LiHe⁴⁺ at a bond length of 8, 5gπ state: a lower bound for an excited state, by cutting at its nodes

An electron moves around two fixed nuclei on the z axis: A, of charge 3, at z = −4, and B, of charge 2, at z = 4. Its distances are a from A and b from B. In atomic units, without the constant Coulomb energy between A and B,
  H = −∇²/2 + V, with V = −3/a − 2/b.
Use the prolate spheroidal coordinates λ = (a + b)/8 and μ = (a − b)/8, and let p = λ² − μ², so that λ ≥ 1, −1 ≤ μ ≤ 1 and V = μ/(4p) − 5λ/(4p). The eigenfunctions with angular momentum 1 about the axis can be taken to be (x + iy) times a function of λ times a function of μ. E is the energy of the one with no nodes in λ and three nodes in μ, named here by its united-atom limit. Numerically, E ≈ −0.599452 (computed). The task is to prove E ≥ −0.602 without a basis set.

With the factor x + iy taken out, 32p(H + 0.602) acts as the sum of
  L = −(λ² − 1)∂²/∂λ² − 4λ∂/∂λ + 19.264λ² − 40λ and
  M = −(1 − μ²)∂²/∂μ² + 4μ∂/∂μ + 8μ − 19.264μ².
Let F be L's eigenvalue with no nodes, and G be M's with three nodes. If −0.602 is replaced by a higher energy, F + G falls, because p > 0, and it vanishes at E. So the claim is that F + G ≥ 0. Numerically F ≈ −9.509 and G ≈ 9.626, so the two lower bounds can afford to lose 0.117 between them.

To bound an eigenvalue with n nodes, cut the range at any n points. Vanishing there is n conditions, so by the min–max principle the eigenvalue is at least the lowest of the pieces' own lowest eigenvalues, for functions that vanish at the cuts. Nothing is lost if the cuts are at the true nodes. By Barta's inequality, a piece's lowest eigenvalue is at least the infimum of w = Lφ/φ, or Mφ/φ, for any smooth φ that is positive inside it. Take φ to be exp(−S) times a factor that vanishes at the cuts, with separate coefficients in S on each piece. Each round works on one variable, and first tries moving its cuts, if any are free to move. If there are none, or that wins back too little of the loss, it adds a term instead. The terms to try are drawn at random from a short list, with some constants sized from the computed mean of λ. They are judged by the total over the pieces, since moving the cuts can share out a gain. Optimized values are only computed. The losses come from the printed numbers, as does the final percentage, which is rounded up.

λ needs no cut.
On λ ≥ 1, with φ = exp(−αλ),
  w = −α²(λ² − 1) + (4α − 40)λ + 19.264λ².
The best choice is α ≈ 3.03, for which inf w ≈ −10.09.

First cut μ at the nodes of the united atom's spherical harmonic, μ = −0.65, 0 and 0.65.
On −1 ≤ μ ≤ −0.65, with φ = (−0.65 − μ) exp(−αμ),
  w = −α²(1 − μ²) + (8 − 4α)μ − 19.264μ² − 2α(1 − μ²)/(−0.65 − μ) − 4μ/(−0.65 − μ).
The best choice is α ≈ 2.25, for which inf w ≈ −6.8.
On −0.65 ≤ μ ≤ 0, with φ = −μ(0.65 + μ) exp(−αμ),
  w = −α²(1 − μ²) + (8 − 4α)μ − 19.264μ² + (−2 + 2.6μ + 10μ²)/(μ(0.65 + μ)) − 2α(1 − μ²)(−0.65 − 2μ)/(μ(0.65 + μ)).
The best choice is α ≈ 1.45, for which inf w ≈ 12.3.
On 0 ≤ μ ≤ 0.65, with φ = μ(0.65 − μ) exp(−αμ),
  w = −α²(1 − μ²) + (8 − 4α)μ − 19.264μ² − (−2 − 2.6μ + 10μ²)/(μ(0.65 − μ)) + 2α(1 − μ²)(0.65 − 2μ)/(μ(0.65 − μ)).
The best choice is α ≈ −1.06, for which inf w ≈ 17.9.
On 0.65 ≤ μ ≤ 1, with φ = (μ − 0.65) exp(−αμ),
  w = −α²(1 − μ²) + (8 − 4α)μ − 19.264μ² + 2α(1 − μ²)/(μ − 0.65) + 4μ/(μ − 0.65).
The best choice is α ≈ −2.25, for which inf w ≈ 9.2.

Round 1. The bounds lose 0.58 on F and 16 on G, so work on G. The lowest piece is −1 ≤ μ ≤ −0.65. A piece's level rises as it shrinks, so adjust the cuts numerically, towards equal bounds. This stalls partway. Rounded, the new cuts are at μ = −0.702, −0.002 and 0.706, and inf w on the pieces is −2.8, 6.6, 10.9 and 13.2.

Round 2. The bounds lose 0.58 on F and 12 on G, so work on G. An attempt to move the cuts stalls far from equal bounds. The piece whose bound is furthest below its own computed level is −0.002 ≤ μ ≤ 0.706, where the best S is about −1.403μ, for which w is 11, 13, 15, 15 and 15 at μ = 0.03, 0.19, 0.35, 0.51 and 0.65. Try another term in S:
  term | inf w on each piece
  1/(2 − μ) | −1.5, 8.6, 14.4, 13.2
  ln(2 + μ) | −1.5, 8.4, 14.3, 13.2
  ln(2 − μ) | −1.5, 8.6, 14.4, 13.2
  1/(2 + μ) | −1.6, 8.3, 14.2, 13.2
Keep 1/(2 − μ), whose unrounded total is as high as any, so that S = αμ + β/(2 − μ).

Round 3. The bounds lose 0.58 on F and 11 on G, so work on G. The lowest piece is −1 ≤ μ ≤ −0.702. A piece's level rises as it shrinks, so adjust the cuts numerically, towards equal bounds. Rounded, the new cuts are at μ = −0.8021, −0.2491 and 0.6466, and inf w on the pieces is 9.545, 9.540, 9.544 and 9.540.

Round 4. The bounds lose 0.58 on F and 0.086 on G, so work on F. The best S is about 3.03λ, for which w is −8.62, −10.02, −9.07, 10.17 and 114.66 at λ = 1, 1.3, 1.7, 2.8 and 4.9. Try another term in S:
  term | inf w
  ln(1 + λ) | −9.604
  ln(2 + λ) | −9.742
  λ² | not tried, as it would send w to −∞ for large λ
  1/λ | −9.653
  1/(1 + λ) | −9.539
Keep 1/(1 + λ), so that S = αλ + β/(1 + λ).

Round 5. The bounds lose 0.030 on F and 0.086 on G, so work on G. An attempt to move the cuts gains little. The piece whose bound is furthest below its own computed level is −0.2491 ≤ μ ≤ 0.6466, where the best S is about 0.3033μ − 2.82/(2 − μ), for which w is 17.374, 9.585, 9.622, 9.548 and 10.397 at μ = −0.2, −0.01, 0.2, 0.4 and 0.57. Try another term in S:
  term | inf w on each piece
  μ³ | 9.572, 9.634, 9.559, 9.541
  1/(2 + μ) | 9.571, 9.628, 9.549, 9.541
  μ⁴ | 9.572, 9.629, 9.546, 9.543
  μ² | 9.572, 9.637, 9.544, 9.541
Keep μ³, which has the highest total, so that S = αμ + β/(2 − μ) + γμ³.

Round 6. The bounds lose 0.030 on F and 0.085 on G, so work on G. The lowest piece is 0.6466 ≤ μ ≤ 1. A piece's level rises as it shrinks, so adjust the cuts numerically, towards equal bounds. Rounded, the new cuts are at μ = −0.8021, −0.2479 and 0.6472, and inf w on the pieces is 9.572, 9.569, 9.570 and 9.571.

The bounds are now about −9.539 and 9.569, whose sum is safely positive. So it is enough to prove F ≥ −9.55 and G ≥ 9.55. On each piece, try subsets of the terms, and keep the fewest that leave room for rounding. Round their coefficients one at a time, optimizing the rest again. With these rounded coefficients, each piece's inequality is one for a polynomial on an interval, and is proved by Bernstein subdivision:
  λ ≥ 1: φ = exp(−S) with S = 3.85λ + 4.2/(1 + λ) gives w ≥ −9.55
  −1 ≤ μ ≤ −0.8021: φ = (−0.8021 − μ) exp(−S) with S = 32/(2 − μ) + 0.2μ³ gives w ≥ 9.55
  −0.8021 ≤ μ ≤ −0.2479: φ = (0.8021 + μ)(−0.2479 − μ) exp(−S) with S = 2.886μ − 3/(2 − μ) + 0.1μ³ gives w ≥ 9.55
  −0.2479 ≤ μ ≤ 0.6472: φ = (0.2479 + μ)(0.6472 − μ) exp(−S) with S = −1.8/(2 − μ) − 0.24μ³ gives w ≥ 9.55
  0.6472 ≤ μ ≤ 1: φ = (μ − 0.6472) exp(−S) with S = −2.01μ − 0.37/(2 − μ) gives w ≥ 9.55
Hence F + G ≥ 0, and E ≥ −0.602, which is within 0.43% of the computed E.